Rabi model with a Kerr term: which of two sectors lies lower

A doublet (σz = ±1, σ₊ = σ₋† = |↑⟩⟨↓|) couples to an untruncated oscillator a. In units of a's quantum,
H = a†a + 1.5σz + 0.05a†²a² + (a + a†)(σ₊ + σ₋).
E₁ is the lowest energy among the states that H connects to |0,↓⟩ (no quanta), and E₂ the same for |0,↑⟩. Enclose E₂ − E₁.

Bounds are rounded outwards (lower ones down, upper ones up), and pivots are rounded down. Gaps come from the printed numbers.

First sector. aσ₊ annihilates |0,↓⟩, and a†σ₊ and a†σ₋ alternately generate |0,↓⟩, |1,↑⟩, |2,↓⟩, |3,↑⟩, |4,↓⟩, …. In this chain d(n) = ⟨n|H|n⟩ and β(n) = ⟨n−1|H|n⟩², counting sites from 0.
|2j,↓⟩: d(2j) = 2j − 1.5 + 0.05(2j)(2j−1) = 0.2j² + 1.9j − 1.5, β(2j) = 2j.
|2j+1,↑⟩: d(2j+1) = (2j+1) + 1.5 + 0.05(2j+1)(2j) = 0.2j² + 2.1j + 2.5, β(2j+1) = 2j+1.
Thus d = −1.5, 2.5, 0.6, 4.8, 3.1, 7.5, 6, 10.6, … and β = 0, 1, 2, 3, 4, 5, 6, 7, ….

Second sector. aσ₋ annihilates |0,↑⟩, and a†σ₋ and a†σ₊ alternately generate |0,↑⟩, |1,↓⟩, |2,↑⟩, |3,↓⟩, |4,↑⟩, ….
|2j,↑⟩: d(2j) = 2j + 1.5 + 0.05(2j)(2j−1) = 0.2j² + 1.9j + 1.5, β(2j) = 2j.
|2j+1,↓⟩: d(2j+1) = (2j+1) − 1.5 + 0.05(2j+1)(2j) = 0.2j² + 2.1j − 0.5, β(2j+1) = 2j+1.
Thus d = 1.5, −0.5, 3.6, 1.8, 6.1, 4.5, 9, 7.6, … and β = 0, 1, 2, 3, 4, 5, 6, 7, ….

In the first sector, ψ = (20, −6, 4, −1) has Σψ² = 453 and Σdψ² = −600 + 90 + 9.6 + 4.8 = −495.6, and the links subtract 2(120√1 + 24√2 + 4√3) ≥ 321.73, so ⟨H⟩ ≤ (−495.6 − 321.73)/453 ≤ −1.804. For any weight q > 0, a link can lower the energy by at most qψ(n)² + (β/q)ψ(n−1)², by a completed square. So H ≥ diag R, with R(n) = d(n) − q(n) − β(n+1)/q(n+1) and q(0) = 0. In the second sector, q(2j) = 1.25(2j) and q(2j+1) = 2j+1 give
R(2j) = 0.2j² + 1.9j + 1.5 − 1.25(2j) − 1 = 0.2j² − 0.6j + 0.5,
R(2j+1) = 0.2j² + 2.1j − 0.5 − (2j+1) − 0.8 = 0.2j² + 0.1j − 2.3.
Beyond site 4, R(n) ≥ R(5) = −1.3 ≥ x = −1.375, so there the pivots of H − x, eliminated inwards by p(n) = d(n) − x − β(n+1)/p(n+1), are at least q(n). From q(5) = 5, rounding down:
p(4): 7.475 − 5/5 → 6.475
p(3): 3.175 − 4/6.475 → 2.557
p(2): 4.975 − 3/2.557 → 3.801
p(1): 0.875 − 2/3.801 → 0.348
p(0): 2.875 − 1/0.348 → 0.001
All are positive, so E₂ ≥ −1.375 > −1.804 ≥ E₁.

Conversely, for E₂, ψ = (17, −50, 18, −12, 3) has Σψ² = 3266 and Σdψ² = 433.5 − 1250 + 1166.4 + 259.2 + 54.9 = 664, and the links subtract 2(850√1 + 900√2 + 216√3 + 36√4) ≥ 5137.8, so ⟨H⟩ ≤ (664 − 5137.8)/3266 ≤ −1.369. For E₁, q(2j) = 2j and q(2j+1) = 1.6(2j+1) give
R(2j) = 0.2j² + 1.9j − 1.5 − 2j − 0.625 = 0.2j² − 0.1j − 2.125,
R(2j+1) = 0.2j² + 2.1j + 2.5 − 1.6(2j+1) − 1 = 0.2j² − 1.1j − 0.1.
Beyond site 3, R(n) ≥ R(7) = −1.6 ≥ x = −1.81, and from q(4) = 4:
p(3): 6.61 − 4/4 → 5.61
p(2): 2.41 − 3/5.61 → 1.875
p(1): 4.31 − 2/1.875 → 3.243
p(0): 0.31 − 1/3.243 → 0.001
Hence 0.429 ≤ E₂ − E₁ ≤ −1.369 + 1.81 = 0.441.

With more digits, and the two gaps' sum relative to the splitting of about 0.434:
last site kept | E₁ | E₂ | both gaps/splitting | decided | time
1 | [−2.03, −1.73] | [−2.00, −0.91] | 3.2 | no | 7 ms
2 | [−1.814, −1.789] | [−2.00, −1.27] | 1.7 | no | 7 ms
4 | [−1.80825, −1.80774] | [−1.3742, −1.3703] | 0.010 | yes | 8 ms
5 | [−1.808225, −1.808164] | [−1.37410, −1.37350] | 0.0015 | yes | 7 ms
7 | [−1.80821313, −1.80821275] | [−1.3739506, −1.3739464] | 1.1e-5 | yes | 7 ms
So 0.4342621 ≤ E₂ − E₁ ≤ 0.4342668 from the last row, against 1 without the coupling. The last row's upper states have ⟨a†a⟩ ≈ 0.192 and ⟨σz⟩ ≈ −0.827, against ⟨a†a⟩ ≈ 1.13 and ⟨σz⟩ ≈ −0.601 (uncertified).

With the couplings scaled by λ:
λ | E₂ − E₁
0.25 | [0.954, 0.955]
0.5 | [0.829, 0.830]
0.75 | [0.646, 0.647]
1 | [0.434, 0.435]
1.25 | [0.232, 0.233]
1.5 | [0.0926, 0.0927]
2 | [0.00729, 0.00730]